Gap at charge neutrality of a Dirac cone in a centred rectangular superlattice with plane group c2mm

In the infinite plane, H = σ·p + U + mσz with p = −i∇ and

U = 0.4 C₁
m = 0.1
C₁ = cos x cos y

The coordinates are the phases of the reciprocal basis vectors b₁ and b₂, the second anticlockwise of the first, and energies are in units of ħ|b₁| times the cone's velocity. Reciprocal vectors G = (h, j) have integer entries with h + j even, and |G|² = h² + 0.75j². Number the bands in order as …, −1, 1, …, continuing from the bare cones. Bound Δ = min E₁(k) − max E₋₁(k).

Bounds, including those on ‖W‖ and |k| below, are rounded outwards (lower ones down, upper ones up). Percentages and bounds on Δ come from the printed numbers.

Term-by-term estimates bound the two entries of W = U + mσz: −0.3 ≤ 0.1 + 0.4 C₁ ≤ 0.5 and −0.5 ≤ −0.1 + 0.4 C₁ ≤ 0.3. So ‖W‖ ≤ 0.5.

H has no lowest level, so a truncated matrix A gives no bound by itself. In the window |E| < 0.92, and for |k| ≤ 0.875, an omitted wave keeps a margin d = |G| − 0.875 − 0.5 − 0.92. If every d is positive, the omitted block of H − E has an inverse between ±1/d, even while W is being switched on. So by the Schur complement, with N states kept, bands −1 and 1 lie between levels N/2 and N/2 + 1 of A − R and the same levels of A + R, where R = Σ W|p⟩⟨p|W/d over the omitted states. A bound counts only if it falls inside the window. Where a coarse search puts the edges:

states | least d | E₋₁ at Γ, in A | certified | E₁ at Γ, in A | certified
18 | (√7 − 0.875) − 1.42 ≈ 0.35 | −0.0954 | [−0.0961, −0.0947] | 0.0954 | [0.0947, 0.0961]
46 | (√15.75 − 0.875) − 1.42 ≈ 1.67 | −0.09540 | [−0.09541, −0.09540] | 0.09540 | [0.09540, 0.09541]

The lattice's symmetries, with the spin turned to match and time reversed for each reflection, leave 1/4 of the zone, a quadrilateral with corners Γ = (0, 0), (0, 1), (7/8, 0) and (1/8, 1).

k | bare cones | E₋₁ | E₁
Γ | 0, 0 | [−0.096, −0.095] | [0.095, 0.096]
(1/2, 1/2) | −0.66, 0.66 | [−0.639, −0.638] | [0.638, 0.639]
(0, 1) | −0.87, 0.87 | [−0.799, −0.798] | [0.798, 0.799]
(7/8, 0) | −0.88, 0.88 | [−0.776, −0.775] | [0.775, 0.776]

A is affine in k. On a triangle, the top Ritz value of A + R in the centre's states up to band −1 is convex, and so greatest at a corner. Six triangles give E₋₁ ≤ −0.018:

corners | top Ritz value there
Γ, (0, 1), (1/16, 1/2) | −0.018, −0.765, −0.432
Γ, (7/16, 0), (1/2, 1/2) | −0.024, −0.397, −0.614
Γ, (1/2, 1/2), (1/16, 1/2) | −0.024, −0.615, −0.394
(1/16, 1/2), (0, 1), (1/8, 1) | −0.429, −0.793, −0.768
(1/16, 1/2), (1/2, 1/2), (1/8, 1) | −0.420, −0.574, −0.732
(7/16, 0), (7/8, 0), (1/2, 1/2) | −0.422, −0.735, −0.574

For E₁, add to A − R a large multiple of the projector on the centre's states up to band −1. By its rank, the least eigenvalue is still at most the level that bounds E₁. That is concave, and so least at a corner. Six triangles give E₁ ≥ 0.018:

corners | least eigenvalue there
Γ, (0, 1), (1/16, 1/2) | 0.018, 0.764, 0.432
Γ, (7/16, 0), (1/2, 1/2) | 0.024, 0.396, 0.614
Γ, (1/2, 1/2), (1/16, 1/2) | 0.024, 0.614, 0.394
(1/16, 1/2), (0, 1), (1/8, 1) | 0.429, 0.793, 0.768
(1/16, 1/2), (1/2, 1/2), (1/8, 1) | 0.420, 0.573, 0.731
(7/16, 0), (7/8, 0), (1/2, 1/2) | 0.422, 0.734, 0.573

Conversely, E₋₁ ≥ −0.0954045 at Γ and E₁ ≤ 0.0954045 there too, so Δ ≤ 0.1908090. The slack is the distance to that, as a share of its size. Now bisect the worst cell repeatedly, each half keeping its parent's bound if that is better.

triangles | max E₋₁ ≤ | min E₁ ≥ | Δ ≥ | slack | time
6 + 6 | −0.018 | 0.018 | 0.036 | 81% | 75 ms
24 + 24 | −0.083 | 0.083 | 0.166 | 13% | 0.4 s
100 + 100 | −0.0954039 | 0.0954039 | 0.1908078 | 0.00063% | 1.4 s

So 0.1908078 ≤ Δ ≤ 0.1908090. Discarding the cells whose bounds rule them out puts the maximum within 0.00065 of Γ and the minimum within 0.00065 of Γ, up to symmetry.